A Lovász matrix for eight Majorana fermions with seven couplings

The γᵢ are Hermitian, with γᵢγⱼ + γⱼγᵢ = 2δᵢⱼ, and act on 16 states, of both fermion parities. A string is a Hermitian product such as iγ₁γ₂, and squares to 1. Enclose the lowest eigenvalue E₀ of
  (a) H = −iγ₅γ₈ − γ₁γ₂γ₃γ₄ + 2γ₁γ₄γ₅γ₈ + 2γ₂γ₃γ₅γ₆ + γ₂γ₃γ₆γ₈ − 2γ₂γ₄γ₆γ₇ − γ₄γ₅γ₆γ₇
  (b) H = 2iγ₅γ₈ + 4γ₁γ₂γ₃γ₄ + 2γ₁γ₄γ₅γ₈ − 4γ₂γ₃γ₅γ₆ − 3γ₂γ₃γ₆γ₈ − γ₂γ₄γ₆γ₇ − 3γ₄γ₅γ₆γ₇

Bounds are rounded outwards (lower ones down, upper ones up). Percentages come from the rounded numbers as printed.

(a) These terms anticommute:
  iγ₅γ₈ with γ₂γ₃γ₅γ₆, γ₂γ₃γ₆γ₈, γ₄γ₅γ₆γ₇
  γ₁γ₂γ₃γ₄ with γ₄γ₅γ₆γ₇
  γ₁γ₄γ₅γ₈ with γ₂γ₃γ₅γ₆, γ₂γ₃γ₆γ₈, γ₂γ₄γ₆γ₇
  γ₂γ₃γ₅γ₆ with γ₂γ₃γ₆γ₈
  γ₂γ₃γ₆γ₈ with γ₄γ₅γ₆γ₇
  γ₂γ₄γ₆γ₇ with γ₄γ₅γ₆γ₇
On any set of mutually anticommuting strings P, Σ⟨P⟩² ≤ 1, because the operator Σ⟨P⟩P has the mean Σ⟨P⟩² and squares to that same number. These inequalities can be added with weights. The weighted sets
  3 × {γ₁γ₂γ₃γ₄, γ₄γ₅γ₆γ₇}
  1 × {γ₂γ₄γ₆γ₇, γ₄γ₅γ₆γ₇}
  5 × {γ₁γ₄γ₅γ₈, γ₂γ₄γ₆γ₇}
  4 × {iγ₅γ₈, γ₂γ₃γ₅γ₆, γ₂γ₃γ₆γ₈}
  3 × {γ₁γ₄γ₅γ₈, γ₂γ₃γ₅γ₆, γ₂γ₃γ₆γ₈}
add up to 4⟨iγ₅γ₈⟩² + 3⟨γ₁γ₂γ₃γ₄⟩² + 8⟨γ₁γ₄γ₅γ₈⟩² + 7⟨γ₂γ₃γ₅γ₆⟩² + 7⟨γ₂γ₃γ₆γ₈⟩² + 6⟨γ₂γ₄γ₆γ₇⟩² + 4⟨γ₄γ₅γ₆γ₇⟩² ≤ 16. By Cauchy–Schwarz, with each squared coupling divided by its coefficient in that sum,
  ⟨H⟩² ≤ 16·(1/4 + 1/3 + 4/8 + 4/7 + 1/7 + 4/6 + 1/4) = 304/7,
so E₀ ≥ −6.5901.

The strings γ₂γ₃γ₅γ₆, iγ₅γ₈, γ₄γ₅γ₆γ₇, γ₂γ₄γ₆γ₇, γ₁γ₄γ₅γ₈ form an odd cycle in which only neighbours anticommute, so such sets need not be optimal. Write H = Σ hₖPₖ, in the order of H's terms. For a real symmetric N ⪰ 0, the operator Σ NₖₗPₖPₗ is a sum of squares, and the entries of anticommuting pairs drop out of it. With Nₖₗ = −4hₖhₗ for commuting pairs, take N =
  [11, −4, 8, −9, −5, −8, 1]
  [−4, 20, 8, 8, 4, −8, 8]
  [8, 8, 14, 0, −1, −9, 8]
  [−9, 8, 0, 21, 10, 16, 8]
  [−5, 4, −1, 10, 6, 8, 3]
  [−8, −8, −9, 16, 8, 26, 1]
  [1, 8, 8, 8, 3, 1, 8]
It is positive semidefinite, since
  xᵀNx = (1/14)(8x₁ + 8x₂ + 14x₃ − x₅ − 9x₆ + 8x₇)² + (1/21)(−9x₁ + 8x₂ + 21x₄ + 10x₅ + 16x₆ + 8x₇)² + (1/168)(−3x₁ + 8x₂ − 5x₅ + x₆ + 8x₇)² + (1/12)(−5x₁ + 12x₂ + x₅ − 9x₆)² + (1/3976)(15x₁ + 29x₅ + 71x₆)² + (2/16401)(8x₁ + 77x₅)² + (57/154)x₁².
All cross terms cancel in 4H² + Σ NₖₗPₖPₗ = 4·16 + 106. So H² ≤ 85/2 and E₀ ≥ −√170/2 ≥ −6.5193.

For an upper bound, start from the uniform mixture with γ₁γ₂γ₃γ₄ = γ₂γ₄γ₆γ₇ = iγ₅γ₈ = 1. With c = cos θ and s = sin θ, U = exp(iθG/2) has U†PU = cP + i·sPG if P anticommutes with G. Apply U in turn for
  G = γ₂γ₃γ₆γ₈, c₁ = 3/5, s₁ = 4/5
  G = iγ₁γ₂γ₅γ₆γ₇γ₈, c₂ = 15/17, s₂ = −8/17
  G = iγ₁γ₂γ₃γ₅γ₆γ₇, c₃ = 24/25, s₃ = 7/25
  G = γ₂γ₃γ₅γ₆, c₄ = 12/13, s₄ = −5/13
Only products of the fixed strings have nonzero means in the starting state, so ⟨iγ₅γ₈⟩ = c₁c₃c₄ = 864/1625, ⟨γ₁γ₂γ₃γ₄⟩ = c₃ = 24/25, ⟨γ₁γ₄γ₅γ₈⟩ = s₂c₄ = −96/221, ⟨γ₂γ₃γ₅γ₆⟩ = −s₁c₂ = −12/17, ⟨γ₂γ₃γ₆γ₈⟩ = c₁c₃s₄ = −72/325, ⟨γ₂γ₄γ₆γ₇⟩ = c₂c₃ = 72/85, ⟨γ₄γ₅γ₆γ₇⟩ = s₃ = 7/25. This gives ⟨H⟩ = −864/1625 − 24/25 + 2·(−96/221) + 2·(−12/17) − 72/325 − 2·(72/85) − 7/25 ≤ −5.9678.

Hence −6.5193 ≤ E₀ ≤ −5.9678, a gap of 9.2% of the trial energy's depth below the spectrum's mean (at 0). Numerically (uncertified) E₀ ≈ −6.1195, so the lower bound has 72% of the slack.

(b) The weighted sets
  4 × {γ₁γ₂γ₃γ₄, γ₄γ₅γ₆γ₇}
  1 × {γ₁γ₄γ₅γ₈, γ₂γ₄γ₆γ₇}
  3 × {iγ₅γ₈, γ₂γ₃γ₅γ₆, γ₂γ₃γ₆γ₈}
  2 × {γ₁γ₄γ₅γ₈, γ₂γ₃γ₅γ₆, γ₂γ₃γ₆γ₈}
add up to 3⟨iγ₅γ₈⟩² + 4⟨γ₁γ₂γ₃γ₄⟩² + 3⟨γ₁γ₄γ₅γ₈⟩² + 5⟨γ₂γ₃γ₅γ₆⟩² + 5⟨γ₂γ₃γ₆γ₈⟩² + ⟨γ₂γ₄γ₆γ₇⟩² + 4⟨γ₄γ₅γ₆γ₇⟩² ≤ 10. By Cauchy–Schwarz,
  ⟨H⟩² ≤ 10·(4/3 + 16/4 + 4/3 + 16/5 + 9/5 + 1 + 9/4) = 895/6,
so E₀ ≥ −12.2134.

With Nₖₗ = −2hₖhₗ for commuting pairs, take N =
  [19, −16, −8, −13, −12, 4, 6]
  [−16, 52, −16, 32, 24, 8, −26]
  [−8, −16, 18, −10, −5, −6, 12]
  [−13, 32, −10, 33, 24, −8, −24]
  [−12, 24, −5, 24, 18, −6, −17]
  [4, 8, −6, −8, −6, 16, 3]
  [6, −26, 12, −24, −17, 3, 20]
It is positive semidefinite, since
  xᵀNx = (1/16)(4x₁ + 8x₂ − 6x₃ − 8x₄ − 6x₅ + 16x₆ + 3x₇)² + (1/116)(−22x₁ + 72x₂ − 26x₃ + 58x₄ + 42x₅ − 45x₇)² + (1/29232)(−588x₁ + 216x₂ + 502x₃ + 126x₅ + 97x₇)² + (2/9)(3x₁ − 2x₃ − 2x₇)² + (1/21)(6x₂ − 2x₃ − x₇)² + (1/72)(4x₃ + 7x₇)² + (1/24)x₇².
All cross terms cancel in 2H² + Σ NₖₗPₖPₗ = 2·59 + 176. So H² ≤ 147 and E₀ ≥ −7√3 ≥ −12.1244.

For an upper bound, start from the uniform mixture with γ₁γ₂γ₃γ₄ = −1, γ₂γ₄γ₆γ₇ = γ₂γ₃γ₆γ₈ = 1. Apply U in turn for
  G = iγ₅γ₈, c₁ = 3/5, s₁ = 4/5
  G = iγ₂γ₅, c₂ = 12/13, s₂ = −5/13
  G = γ₂γ₃γ₅γ₆, c₃ = 4/5, s₃ = 3/5
  G = iγ₁γ₂γ₅γ₆γ₇γ₈, c₄ = 24/25, s₄ = −7/25
Then ⟨iγ₅γ₈⟩ = −c₁c₂s₃ = −108/325, ⟨γ₁γ₂γ₃γ₄⟩ = −c₂ = −12/13, ⟨γ₁γ₄γ₅γ₈⟩ = c₂s₄ = −84/325, ⟨γ₂γ₃γ₅γ₆⟩ = s₁c₄ = 96/125, ⟨γ₂γ₃γ₆γ₈⟩ = c₁c₂c₃c₄ = 3456/8125, ⟨γ₂γ₄γ₆γ₇⟩ = c₂c₄ = 288/325, ⟨γ₄γ₅γ₆γ₇⟩ = −s₂c₄ = 24/65. This gives ⟨H⟩ = 2·(−108/325) + 4·(−12/13) + 2·(−84/325) − 4·(96/125) − 3·(3456/8125) − 288/325 − 3·(24/65) ≤ −11.2157.

Hence −12.1244 ≤ E₀ ≤ −11.2157, a gap of 8.1% of the trial energy's depth below the spectrum's mean (at 0). Numerically E₀ ≈ −11.5499, so the lower bound has 63% of the slack.